Contact wells on a network of wires

A network has the vertices A, B, C, D, E, wires of lengths AB = 1, BC = 1, BD = 1 and CE = 1, and two infinite leads at B, two infinite leads at C and one infinite lead at D. A continuous ψ on it has the energy ∫ψ′² − Σgᵢψ(i)², with g = (3/2, 1, 2, 3, 2) at the vertices. Enclose the lowest energy E₀.

Bounds are rounded outwards (lower ones down, upper ones up). Gaps and percentages come from the rounded numbers as printed.

At fixed values v on the wells, the least ∫(ψ′² + κ²ψ²) is κv·Mv. A stretch of length L adds coth κL to M's diagonal at both ends and −1/sinh κL between them, and a half-line adds 1. So E₀ ≥ −κ² exactly when κM − diag g ≥ 0, and as no off-diagonal entry is positive it is enough that κ(Mv)ᵢ ≥ gᵢvᵢ for one positive v. Rational e^κ makes M rational.

κ = ln 12 gives (coth, 1/sinh) = (145/143, 24/143) for L = 1. With v = (1, 1, 1, 1, 1),
  (11/13) ln 12 ≥ 3/2, as (Mv)₁ = 145/143 − 24/143 = 11/13
  (59/13) ln 12 ≥ 1, as (Mv)₂ = −24/143 + 721/143 − 24/143 − 24/143 = 59/13
  (48/13) ln 12 ≥ 2, as (Mv)₃ = −24/143 + 576/143 − 24/143 = 48/13
  (24/13) ln 12 ≥ 3, as (Mv)₄ = −24/143 + 288/143 = 24/13
  (11/13) ln 12 ≥ 2, as (Mv)₅ = −24/143 + 145/143 = 11/13
so E₀ ≥ −ln²12 > −6.18.

κ = ln 8 gives (coth, 1/sinh) = (65/63, 16/63) for L = 1. With v = (1, 1, 1, 1, 4),
  (7/9) ln 8 ≥ 3/2, as (Mv)₁ = 65/63 − 16/63 = 7/9
  (13/3) ln 8 ≥ 1, as (Mv)₂ = −16/63 + 107/21 − 16/63 − 16/63 = 13/3
  (176/63) ln 8 ≥ 2, as (Mv)₃ = −16/63 + 256/63 − 64/63 = 176/63
  (16/9) ln 8 ≥ 3, as (Mv)₄ = −16/63 + 128/63 = 16/9
  (244/63) ln 8 ≥ 8, as (Mv)₅ = −16/63 + 260/63 = 244/63
so E₀ ≥ −ln²8 > −4.33.

κ = ln 7 gives (coth, 1/sinh) = (25/24, 7/24) for L = 1. Then v = (0, 0, 1, 0, 7) has Mv = (0, −7/24, 49/24, 0, 7), and κv·Mv = (49/24 + 49) ln 7 < 2 + 98 = Σgv². So E₀ ≤ −ln²7 < −3.78.

So −4.33 ≤ E₀ ≤ −3.78, a gap of 14% of |E₀|. Numerically (uncertified) E₀ ≈ −3.898. On the same scale the lower bounds −6.18 and −4.33 miss it by 59% and 11%, and the upper by 3.0%.